Bounds from the relative motion of a pair: 6 spin-polarized electrons in a 3D trap at coupling 3

In the 3D continuum and in oscillator units, 6 spin-polarized electrons have H = Σ (pᵢ² + rᵢ²)/2 + Σ 3/rᵢⱼ, with 15 pairs. Bound the lowest energy E.

Final and intermediate bounds are rounded outwards (lower ones down, upper ones up), with their coefficients rounded in the safe direction. Gaps come from the printed bounds.

1. Hall and Post's identity. Σ pᵢ² = ((Σ pᵢ)² + Σ (pᵢ − pⱼ)²)/6, and the same holds for positions. So H is the centre of mass, at 3/2, plus 1/3 of a sum over pairs of h = −∇² + r²/4 + 9/r. All 15 pairs are odd in r.

2. The pair. If φu > 0 and Q = r(h − ε)(φu)/φ ≥ 0, then h ≥ ε at that angular momentum, by Barta's inequality. The polynomial u is the series solution of Q = 0, cut off and rounded down.
Odd pairs are lowest at ℓ = 1.
ε = 6.10, φ = r·exp(−0.18r²): Q = −ru″ − (4 − 0.72r²)u′ + (9 − 4.3r + 0.1204r³)u.
Then u = 1 + 2.2r gives Q ≥ 0.2 + 15.5r − 7.88r² + 0.120r³ + 0.264r⁴ ≥ r(r − 3.01)²(1.709 + 0.264r), term by term.
ε = 6.24, φ = r·exp(−0.21r²): Q = −ru″ − (4 − 0.84r²)u′ + (9 − 4.14r + 0.0736r³)u.
Then u = 1 + 2.25r + 1.61r² gives Q ≥ 0.01r + 7.065r² − 3.887r³ + 0.1656r⁴ + 0.1184r⁵ ≥ r²(r − 2.88)²(0.8475 + 0.1184r), term by term.
ε = 6.325, φ = r·exp(−0.24r²): Q = −ru″ − (4 − 0.96r²)u′ + (9 − 3.925r + 0.0196r³)u.
Then u = 1 + 2.25r + 1.63r² + 0.444r³ gives Q ≥ 0.025r + 0.00675r² + 0.7474r³ − 0.4199r⁴ + 0.03194r⁵ + 0.008702r⁶ ≥ r³(r − 2.97)²(0.08362 + 0.008702r), term by term.
The first polynomial gives E ≥ 3/2 + 5·6.10 = 32, and the last E ≥ 3/2 + 5·6.325 = 265/8 ≥ 33.12.

3. A tangent instead. 1/r is convex in r², so 1/r ≥ 3/(2d) − r²/(2d³) for any d > 0, which leaves a solvable oscillator. The sum of rᵢⱼ² is the particle number times the sum of squared distances from the centre of mass, so only the relative modes soften, to a frequency Ω. Here Ω² = 1 − 18/d³ and the constant is 67.5/d. Filling shells, the relative modes give at least (29/2)Ω. At and near the optimized d:
d = 2.8: Ω = √(1 − 18/2.8³) ≥ 0.4242 and E ≥ 3/2 + (29/2)·0.4242 + 67.5/2.8 ≥ 31.75
d = 3.1: Ω = √(1 − 18/3.1³) ≥ 0.6291 and E ≥ 3/2 + (29/2)·0.6291 + 67.5/3.1 ≥ 32.39
d = 3.8: Ω = √(1 − 18/3.8³) ≥ 0.8197 and E ≥ 3/2 + (29/2)·0.8197 + 67.5/3.8 ≥ 31.14

4. A trial state. Fill the unit oscillator's orbitals, labelled by Cartesian quanta: (0,0,0) (1,0,0) (0,1,0) (0,0,1) (1,1,0) (1,0,1) for all spins parallel. The pair distribution follows from the form factors ⟨a|e^(ik·r)|b⟩, quoted without e^(−x/2), where x = k²/2. Each mode contributes the Laguerre polynomial Lₙ(y) on the diagonal, and the squared modulus (m!/n!)y^(n−m)[Lₘ^(n−m)(y)]² between m < n quanta, with y half the square of that component of k.
Averaged over directions, the square of the diagonal form factors' sum is 36 − 28x + 107x²/15 − 68x³/105 + 8x⁴/315.
Exchange removes the sum of all squared moduli, 6 + 5x²/3 + 8x⁴/315.
Halving the rest, Σ⟨e^(ik·rᵢⱼ)⟩ = (15 − 14x + 41x²/15 − 34x³/105)e^(−x). By Fourier transformation, xʲe^(−x) adds to ⟨rˢ⟩ the Gaussian's value times (−s/2)(1 − s/2)…(j − 1 − s/2).
In Σ⟨1/rᵢⱼ⟩ the powers of x count as 1, 1/2, 3/4, 15/8 times √(2/π), which gives (15 − 7 + 2.05 − 17/28)·√(2/π) ≤ 7.5344.
No particle can lose a quantum, so the centre of mass is in its ground state, and the relative motion has the oscillator energy 7 + 15/2 = 29/2, half of it kinetic.

5. The upper bound. Stretching only the relative coordinates by t gives ⟨H⟩ ≤ 3/2 + 29/(4t²) + 29t²/4 + 22.604/t. At t = 1.32, E ≤ 35.42.

Result: 33.12 ≤ E ≤ 35.42. Relative to the trial energy's rise above the free level, 35.42 − 16 = 19.42, the gaps are 17.6% (first polynomial), 11.8% (last polynomial) and 15.6% (tangent). The pair's numerical solution, which guided each ε, would raise 33.12 to 33.22 (uncertified).

Second case. 6 spin-polarized electrons have H = Σ (pᵢ² + rᵢ²)/2 + Σ 5/rᵢⱼ, with 15 pairs.

1. Hall and Post's identity. Σ pᵢ² = ((Σ pᵢ)² + Σ (pᵢ − pⱼ)²)/6, and the same holds for positions. So H is the centre of mass, at 3/2, plus 1/3 of a sum over pairs of h = −∇² + r²/4 + 15/r. All 15 pairs are odd in r.

2. The pair.
Odd pairs are lowest at ℓ = 1.
ε = 7.9, φ = r·exp(−0.115r²): Q = −ru″ − (4 − 0.46r²)u′ + (15 − 6.75r + 0.1971r³)u.
Then u = 1 + 3.7r gives Q ≥ 0.2 + 48.7r − 23.3r² + 0.197r³ + 0.729r⁴ ≥ r(r − 3.176)²(4.8276 + 0.729r), term by term.
ε = 8.13, φ = r·exp(−0.18r²): Q = −ru″ − (4 − 0.72r²)u′ + (15 − 6.33r + 0.1204r³)u.
Then u = 1 + 3.75r + 4.99r² gives Q ≥ 0.02r + 53.81r² − 24.29r³ + 0.4515r⁴ + 0.6007r⁵ ≥ r²(r − 3.43)²(4.572 + 0.6007r), term by term.
ε = 8.22, φ = r·exp(−0.2r²): Q = −ru″ − (4 − 0.8r²)u′ + (15 − 6.22r + 0.09r³)u.
Then u = 1 + 3.75r + 5.00r² + 3.03r³ gives Q ≥ 0.03r + 0.135r² + 22.44r³ − 11.24r⁴ + 0.45r⁵ + 0.2727r⁶ ≥ r³(r − 3.198)²(2.1941 + 0.2727r), term by term.
ε = 8.30, φ = r·exp(−0.23r²): Q = −ru″ − (4 − 0.92r²)u′ + (15 − 6r + 0.0384r³)u.
Then u = 1 + 3.75r + 5.02r² + 3.12r³ + 0.926r⁴ gives Q ≥ 0.05r + 0.09r² + 0.0272r³ + 3.925r⁴ − 1.956r⁵ + 0.1198r⁶ + 0.03555r⁷ ≥ r⁴(r − 3.31)²(0.3551 + 0.03555r), term by term.
The first polynomial gives E ≥ 3/2 + 5·7.9 = 41, and the last E ≥ 3/2 + 5·8.30 = 43.

3. A tangent instead. Here Ω² = 1 − 30/d³ and the constant is 112.5/d. Filling shells, the relative modes give at least (29/2)Ω. At and near the optimized d:
d = 3.4: Ω = √(1 − 30/3.4³) ≥ 0.4865 and E ≥ 3/2 + (29/2)·0.4865 + 112.5/3.4 ≥ 41.64
d = 4.3: Ω = √(1 − 30/4.3³) ≥ 0.7890 and E ≥ 3/2 + (29/2)·0.7890 + 112.5/4.3 ≥ 39.10

4. A trial state. As in the last case.

5. The upper bound. Stretching only the relative coordinates by t gives ⟨H⟩ ≤ 3/2 + 29/(4t²) + 29t²/4 + 37.672/t. At t = 1.5, E ≤ 46.15.

Result: 43 ≤ E ≤ 46.15. Relative to the trial energy's rise above the free level, 46.15 − 16 = 30.15, the gaps are 17.1% (first polynomial), 10.4% (last polynomial) and 15.0% (tangent). The pair's numerical solution would raise 43 to 43.21 (uncertified).

Third case. 6 spin-polarized electrons have H = Σ (pᵢ² + rᵢ²)/2 + Σ 8/rᵢⱼ, with 15 pairs.

1. Hall and Post's identity. Σ pᵢ² = ((Σ pᵢ)² + Σ (pᵢ − pⱼ)²)/6, and the same holds for positions. So H is the centre of mass, at 3/2, plus 1/3 of a sum over pairs of h = −∇² + r²/4 + 24/r. All 15 pairs are odd in r.

2. The pair.
Odd pairs are lowest at ℓ = 1.
ε = 10.4, φ = r·exp(−0.095r²): Q = −ru″ − (4 − 0.38r²)u′ + (24 − 9.45r + 0.2139r³)u.
Then u = 1 + 6r gives Q ≥ 134r − 54.5r² + 0.213r³ + 1.28r⁴ ≥ r(r − 3.713)²(9.7182 + 1.28r), term by term.
ε = 10.6, φ = r·exp(−0.15r²): Q = −ru″ − (4 − 0.6r²)u′ + (24 − 9.1r + 0.16r³)u.
Then u = 1 + 6r + 13.4r² gives Q ≥ 0.9r + 270.6r² − 105.7r³ + 0.96r⁴ + 2.144r⁵ ≥ r²(r − 3.908)²(17.717 + 2.144r), term by term.
ε = 10.71, φ = r·exp(−0.175r²): Q = −ru″ − (4 − 0.7r²)u′ + (24 − 8.96r + 0.1275r³)u.
Then u = 1 + 6r + 13.50r² + 15.24r³ gives Q ≥ 0.04r + 0.12r² + 263.82r³ − 103.79r⁴ + 1.7212r⁵ + 1.9431r⁶ ≥ r³(r − 3.935)²(17.013 + 1.9431r), term by term.
ε = 10.920, φ = r·exp(−0.235r²): Q = −ru″ − (4 − 0.94r²)u′ + (24 − 8.57r + 0.0291r³)u.
Then u = 1 + 6r + 13.54r² + 15.51r³ + 10.06r⁴ + 3.810r⁵ + 0.8045r⁶ gives Q ≥ 0.03r + 0.0065r³ + 0.0321r⁴ + 0.002414r⁵ + 5.0146r⁶ − 2.0645r⁷ + 0.11087r⁸ + 0.023410r⁹ ≥ r⁶(r − 4.07)²(0.3014 + 0.023410r), term by term.
The first polynomial gives E ≥ 3/2 + 5·10.4 = 53.5, and the last E ≥ 3/2 + 5·10.920 = 56.1.

3. A tangent instead. Here Ω² = 1 − 48/d³ and the constant is 180/d. Filling shells, the relative modes give at least (29/2)Ω. At and near the optimized d:
d = 3.84: Ω = √(1 − 48/3.84³) ≥ 0.3902 and E ≥ 3/2 + (29/2)·0.3902 + 180/3.84 ≥ 54.03
d = 4.8: Ω = √(1 − 48/4.8³) ≥ 0.7523 and E ≥ 3/2 + (29/2)·0.7523 + 180/4.8 ≥ 49.90

4. A trial state. As in the last case.

5. The upper bound. Stretching only the relative coordinates by t gives ⟨H⟩ ≤ 3/2 + 29/(4t²) + 29t²/4 + 60.276/t. At t = 1.7, E ≤ 60.42.

Result: 56.1 ≤ E ≤ 60.42. Relative to the trial energy's rise above the free level, 60.42 − 16 = 44.42, the gaps are 15.6% (first polynomial), 9.7% (last polynomial) and 14.4% (tangent). The pair's numerical solution would raise 56.1 to 56.21 (uncertified).